Torsional levels of 2-bromoacrolein

Let φ be the C–C–C–O dihedral angle of 2-bromoacrolein (SMILES C=C(Br)C=O). In cm⁻¹, on 2π-periodic functions,

H = −(d/dφ)F(d/dφ) + V, F = 1.94 − 0.17 cos φ + 0.38 cos 2φ − 0.06 cos 3φ,
V = 1316 − 56 cos φ − 1151 cos 2φ + 232 cos 3φ + 11 cos 4φ.

V was fitted to MP2/def2-TZVP energies along a relaxed scan (rms error 9 cm⁻¹), and F to the inverse reduced moment of inertia; the rounded numbers define H. Let E₀ < E₁ < … be the levels whose states are even in φ. Bound the ground level E₀ and the spacings above it, and find what they prove about the shape of 2-bromoacrolein. All claims are about this model, not about experiment.

Bounds, including derived ones, the tabulated min U and any figure marked "at least", are rounded outwards (lower ones down, upper ones up). Percentages come from the printed numbers.

Between 0° and 180°, V peaks at 98° (2534.0). The well at 0° has V = 352.00 and V″ = 2396.0, so its harmonic quantum is √(2·2.0900·2396.0) = 100.08 and its harmonic ground level 402.04. The well at 180° has V = 0.00 and V″ = 6460.0, so its harmonic quantum is √(2·2.5500·6460.0) = 181.51 and its harmonic ground level 90.76.

For any S(φ), Barta's inequality with exp S gives E₀ ≥ min U, where U = V − (FS′)′ − FS′². A cosine series S makes U a polynomial in cos φ, whose minimum is checked by Sturm's theorem.

S = −32.4 cos φ gives U ≈ 397.46 − 83.83 cos φ − 328.62 cos 2φ + 200.41 cos 3φ + 114.62 cos 4φ − 15.75 cos 5φ, with the minima 83.06 at 40° and 82.62 at 180°.

S = −33.38 cos φ + 0.37 cos 2φ gives a U with the minima 89.576 at 41° and 88.629 at 173°.

S = −36.3731 cos φ + 1.16028 cos 2φ + 0.675324 cos 3φ gives a U with the minima 89.08815 at 66°, 89.08757 at 168° and 89.08758 at 180°.

cosines in S | best min U found | distance to the upper bound 89.091698, relative to the zero-point energy 89.1 | time
1 | 82.6 | 7.3% | 90 ms
2 | 88.62 | 0.53% | 100 ms
3 | 89.0875 | 0.0047% | 200 ms
4 | 89.091682 | 1.8×10⁻⁵% | 300 ms

Excited levels need another argument. Keep cos mφ for m ≤ M. Within the omitted waves H ≥ 1.55m², and only the first 4 of them couple back, so a finite matrix bounds every level from below. That floor passes E₁ only from m ≈ √(401.9/1.55) = 16.1. The upper ends are Ritz values, and the results after this table use M = 36. Rows that would repeat the one above are left out.

M | E₀ | E₁ | time
6 | [−241, 155] | [−123, 424] | 9 ms
12 | [−21, 92] | [86, 403] | 10 ms
18 | [89.029, 89.106] | [327, 402] | 20 ms
24 | [89.091680, 89.091707] | [401.881641, 401.881642] | 20 ms
30 | [89.091697, 89.091698] | [401.881641, 401.881642] | 30 ms

In this table Barta's bound with 4 cosines is passed at M = 30. The lowest harmonic level, 90.76, is too high by at least 1.6.

With E₁ in [401.881641, 401.881642], the spacing E₁ − E₀ is 312.78 to 312.79. The same truncation works in the other sector, where the bounds are subtracted before rounding. Among sin mφ, the lowest level is 177.02 to 177.03 above E₀. E₀ is about 2444.9 below the lowest peak, at 98°.

Which levels belong to the well at 0°? A Ritz vector's residual, over the certified distance to the neighbouring levels, bounds the error in any probability (Davis–Kahan), here by 2×10⁻⁸. The weights from 0° to 98°, with its symmetric images, are:

level | energy | weight
E₀ | [89.091697, 89.091698] | ≤ 0.001
E₁ | [401.881641, 401.881642] | ≥ 0.999

So E₁ is the first of these levels to lie mostly in that range, and it is below the well's rim, 2534.0. That conformer of 2-bromoacrolein is 312.78 to 312.79 cm⁻¹ above the ground level. Against the well at 180°, the minima alone would say 352.00, and the harmonic levels 311.28.

Gaps and ratios use the printed bounds unless stated. Intermediate decimals and uncertified values are each rounded from full precision.